5 to 43 fermions held together by a linear potential in two dimensions

N identical fermions move in the two-dimensional continuum at zero total momentum, with H = Σpᵢ²/2m + Σv(rᵢⱼ) over all pairs and v(r) = r. Units are ħ = m = 1. They have three spin states. Bound the bottom E of the spectrum when these hold 3 + 1 + 1, 4 + 3 + 2, 8 + 8 + 8 or 21 + 17 + 5 particles.

Bounds are rounded outwards (lower ones down, upper ones up), with each boson energy in the summary rounded up. Gaps come from the printed numbers.

Pairs. At zero total momentum H is the sum over pairs of ap² + v with a = 2/N (Hall–Post), so an even pair is above that operator's lowest even level, and an odd pair above its lowest odd one. Even pairs outnumber odd ones by at most Σ(column − row) over the Young diagram whose columns are the spin populations.
Stars. H is also half the sum, over each choice of a central particle, of the others moving independently around it in ap² + v with a = 1/(N − 1) (Lévy-Leblond). They must fill its levels by Pauli's rule. Let Fₙ be the sum of the lowest n states; labels such as 1p count the levels within a partial wave. A spin state with n particles then contributes [(N − n)Fₙ + nFₙ₋₁]/2.
Upper bounds come from determinants of oscillator orbitals, the lowest being exp(−r²/2s), filled in the order x, y, xx, xy, …. With Q quanta, their internal kinetic energy is (Q + (N − 1))/2s, and their potential energy is a sum of Talmi integrals Iₖ, the means of v in the densities r²ᵏ exp(−r²/2s). As v is concave in r², any tangent α + λr² lies above it, and that solvable problem bounds E from the same side (envelope theory).

N = 3 + 1 + 1. At a = 2/5 the even and odd levels are at least 1.279 and 2.116. The diagram gives 0, so at least 5 of the 10 pairs are odd, and E ≥ 5 × 1.279 + 5 × 2.116 ≥ 16.97. At a = 1/4 the lowest states are at or above 1.094 (1s) and 1.809 (1p ×2), so E ≥ F₃ + 1.5 F₂ + 4 F₁ = 1 × 4.712 + 1.5 × 2.903 + 4 × 1.094 ≥ 13.44. The determinant has Q = 2 and ⟨H⟩ = 3/s + 5I₀ + 5I₁. At s = 0.527, I₀, I₁, … ≈ 0.90984, 1.3648, so ⟨H⟩ ≈ 5.693 + 11.373 and E ≤ 17.07. The tangent at r = 1.22 has α ≈ 0.6100 and λ ≈ 0.4098, so E ≤ 10α + 6√(10λ) ≤ 18.25.

N = 4 + 3 + 2. At a = 2/9 the even and odd levels are at least 1.052 and 1.739. The diagram gives −3, so on average at least 19.5 of the 36 pairs are odd, and E ≥ 16.5 × 1.052 + 19.5 × 1.739 ≥ 51.26. At a = 1/8 the lowest states are at or above 0.868 (1s), 1.436 (1p ×2) and 1.835 (2s), so E ≥ 2.5 F₄ + 5 F₃ + 5 F₂ + F₁ = 2.5 × 5.575 + 5 × 3.740 + 5 × 2.304 + 1 × 0.868 ≥ 45.02. The determinant has Q = 7 and ⟨H⟩ = 7.5/s + (221/16)I₀ + (275/16)I₁ + (11/16)I₂ + (69/16)I₃. At s = 0.384, I₀, I₁, … ≈ 0.7767, 1.165, 1.456, 1.699, so ⟨H⟩ ≈ 19.53 + 39.08 and E ≤ 58.61. The tangent at r = 1.16 has α ≈ 0.58000 and λ ≈ 0.43103, so E ≤ 36α + 15√(18λ) ≤ 62.67.

N = 8 + 8 + 8. At a = 1/12 the even and odd levels are at least 0.758 and 1.254. The diagram gives −60, so at least 168 of the 276 pairs are odd, and E ≥ 108 × 0.758 + 168 × 1.254 ≥ 292.5. At a = 1/23 the lowest states are at or above 0.610 (1s), 1.009 (1p ×2), 1.290 (2s), 1.342 (1d ×2) and 1.579 (2p ×2), so E ≥ 24 F₈ + 12 F₇ = 24 × 9.760 + 12 × 8.181 ≥ 332.4. The determinant has Q = 42 and ⟨H⟩ ≈ 32.5/s + 593.67 √s. At s = 0.229, ⟨H⟩ ≈ 141.92 + 284.09 and E ≤ 426.1. The tangent at r = 1.1 has α ≈ 0.55000 and λ ≈ 0.45455, so E ≤ 276α + 65√(48λ) ≤ 455.5.

N = 21 + 17 + 5. At a = 2/43 the even and odd levels are at least 0.624 and 1.032. The diagram gives −329, so at least 616 of the 903 pairs are odd, and E ≥ 287 × 0.624 + 616 × 1.032 ≥ 814.8. At a = 1/42 the lowest states are at or above 0.499 (1s), 0.826 (1p ×2), 1.055 (2s), 1.098 (1d ×2), 1.292 (2p ×2), 1.340 (1f ×2), 1.487 (3s), 1.514 (2d ×2), 1.561 (1g ×2), 1.687 (3p ×2), 1.722 (2f ×2) and 1.768 (1h ×2), so E ≥ 11 F₂₁ + 10.5 F₂₀ + 13 F₁₇ + 8.5 F₁₆ + 19 F₅ + 2.5 F₄ = 11 × 28.657 + 10.5 × 26.889 + 13 × 21.677 + 8.5 × 19.990 + 19 × 4.304 + 2.5 × 3.206 ≥ 1139.0. The determinant has Q = 126 and ⟨H⟩ ≈ 84/s + 2308.7 √s. At s = 0.174, ⟨H⟩ ≈ 482.8 + 963.0 and E ≤ 1445.8. The tangent at r = 1.14 has α ≈ 0.570000 and λ ≈ 0.438596, so E ≤ 903α + 168√(86λ) ≤ 1546.5.

Summary. The first bound puts every pair in the even level. The gap is between the best lower bound and the upper one, relative to the trial state's kinetic energy.
N | no Pauli rule | parity | stars | upper bound | gap
3 + 1 + 1 | 12.79 | 16.97 | 13.44 | 17.07 | 1.8% (parity)
4 + 3 + 2 | 37.87 | 51.26 | 45.02 | 58.61 | 38% (parity)
8 + 8 + 8 | 209.2 | 292.5 | 332.4 | 426.1 | 66% (stars)
21 + 17 + 5 | 563.4 | 814.8 | 1139.0 | 1445.8 | 64% (stars)
Subtracting the energy of a Gaussian state of as many bosons proves that antisymmetry costs at least 16.97 − 12.85 = 4.12 for N = 5, 51.26 − 38.03 = 13.23 for N = 9, 332.4 − 210.3 = 122.1 for N = 24 and 1139.0 − 566.3 = 572.7 for N = 43.